Replacing the long-range repulsion in an 11-dot piece of the triangular lattice by a short-range lower bound

The dots, with one orbital each, lie on a triangular grid:

   1       2
 3   4   5   6   7
       8   9  10
        11

The 18 nearest-neighbour bonds are 3–4–5–6–7, 8–9–10, 1–3, 1–4, 2–5, 2–6, 4–8, 5–8, 5–9, 6–9, 6–10, 7–10, 8–11 and 9–11. The Hamiltonian is H = −t Σ hᵢⱼ + U Σ nᵢ↑nᵢ↓ + Σ Vᵢⱼnᵢnⱼ, where hᵢⱼ = Σσ (c†ᵢσ cⱼσ + h.c.) hops along a bond. Here t = 1 and U = 8, so energies are in units of t. The last sum has each pair of dots once. At r spacings apart, Vᵢⱼ is 2/r rounded to 0.01.

E₀ is the lowest energy of this finite extended Hubbard model with four electrons. How much of the repulsion can a short-range model keep, while staying below it as an operator?

Bounds are rounded outwards (lower ones down, upper ones up), and the uniform repulsion W is rounded down. Errors come from the printed numbers.

Up to one-body terms the repulsion is ½Σᵢⱼ Vᵢⱼnᵢnⱼ, with Vᵢᵢ = U. Some of its rows are:
dot 1: 8.00, 1.00, 2.00, 2.00, 1.15, 0.76, 0.55, 1.00, 0.76, 0.58, 0.67
dot 2: 1.00, 8.00, 0.76, 1.15, 2.00, 2.00, 1.15, 1.00, 1.15, 1.00, 0.76
dot 3: 2.00, 0.76, 8.00, 2.00, 1.00, 0.67, 0.50, 1.15, 0.76, 0.55, 0.76
dot 4: 2.00, 1.15, 2.00, 8.00, 2.00, 1.00, 0.67, 2.00, 1.15, 0.76, 1.00
dot 5: 1.15, 2.00, 1.00, 2.00, 8.00, 2.00, 1.00, 2.00, 2.00, 1.15, 1.15
dot 6: 0.76, 2.00, 0.67, 1.00, 2.00, 8.00, 2.00, 1.15, 2.00, 2.00, 1.00

Put xᵢ = nᵢ − ρᵢ, with ρ = (0.42, 0.19, 0.45, 0.36, 0.33, 0.41, 0.46, 0.38, 0.35, 0.39, 0.26) rounded from the density of H's numerical ground state, so that Σxᵢ = 0; all eigenvalues below are on such neutral vectors. If V − W is positive semidefinite on them, dropping ½x·(V − W)x can only lower the energy. This is Onsager's argument, and it leaves the repulsion W and a one-body potential. The simpler model's ground state, tried in the full H, also gives an upper bound. A uniform on-site W can be as large as V's least eigenvalue, 5.233, whose charge pattern is (0.11, −0.23, 0.10, −0.42, 0.46, 0.14, −0.16, 0.18, −0.60, 0.28, 0.14). With W = 5.23, the dropped term's mean in H's numerical ground state is spread over V's eigenvectors as follows.

eigenvalue v | ⟨x²⟩ along it | ½(v − 5.23)⟨x²⟩
5.233 | 0.3230 | 0.0005
5.396 | 0.3508 | 0.029
5.468 | 0.3174 | 0.038
5.714 | 0.3212 | 0.078
5.982 | 0.3989 | 0.150
6.315 | 0.3014 | 0.164
6.504 | 0.2401 | 0.153
7.782 | 0.1788 | 0.228
8.592 | 0.1538 | 0.259
10.345 | 0.0833 | 0.213

A small semidefinite program then chooses, for each of two ranges, a W that is positive semidefinite on neutral vectors and makes that mean nearly least, and V − W ⪰ 0 is checked exactly after rounding. The table has each entry where some W isn't 0.

dot or pair | V | W on-site | W up to one bond
1 | 8.00 | 5.84 | 7.08
2 | 8.00 | 5.67 | 6.50
3 | 8.00 | 5.99 | 7.07
4 | 8.00 | 5.21 | 6.50
5 | 8.00 | 5.22 | 6.43
6 | 8.00 | 5.35 | 6.75
7 | 8.00 | 5.72 | 6.72
8 | 8.00 | 5.27 | 6.28
9 | 8.00 | 4.65 | 6.43
10 | 8.00 | 5.70 | 6.45
11 | 8.00 | 5.94 | 6.83
1–3 | 2.00 | 0 | 1.22
1–4 | 2.00 | 0 | 0.92
2–5 | 2.00 | 0 | 0.65
2–6 | 2.00 | 0 | 0.84
3–4 | 2.00 | 0 | 0.94
4–5 | 2.00 | 0 | 0.58
4–8 | 2.00 | 0 | 0.53
5–6 | 2.00 | 0 | 0.72
5–8 | 2.00 | 0 | 0.57
5–9 | 2.00 | 0 | 0.64
6–7 | 2.00 | 0 | 0.90
6–9 | 2.00 | 0 | 0.66
6–10 | 2.00 | 0 | 0.76
7–10 | 2.00 | 0 | 0.78
8–9 | 2.00 | 0 | 0.64
8–11 | 2.00 | 0 | 0.75
9–10 | 2.00 | 0 | 0.60
9–11 | 2.00 | 0 | 0.78

Each interacting model's energy is certified by Cholesky factorization in every spin sector, in about 0.9 s. The best determinant found, which breaks spin symmetry with |n↑ − n↓| up to 0.46, gives −2.861, which is 0.617 above the last row's upper bound. Errors are measured from that bound, as shares of this correlation energy.

W | largest eigenvalue of V − W | dropped term's mean in H's state | Σ⟨nᵢ↑nᵢ↓⟩ in the simpler model | E₀ ≥ | E₀ ≤ | lower bound's error
none (Hartree) | 10.35 | 8.290 | 0.39 | −12.689 | −1.564 | 1493%
uniform on-site | 5.12 | 1.313 | 0.12 | −4.886 | −3.353 | 228%
on-site | 4.75 | 0.962 | 0.12 | −4.528 | −3.368 | 170%
up to one bond | 1.73 | 0.281 | 0.10 | −3.768 | −3.471 | 47%
all of V | 0.00 | 0.000 | 0.09 | −3.479 | −3.478 | –

Cutting V off in the fluctuations x, while keeping the one-body potential, isn't safe. Taking U alone or U and the bonds' Vᵢⱼ as W leaves least eigenvalues of −2.77 and −2.90 in V − W, and gives energies of about −1.195 and −3.283, both above E₀.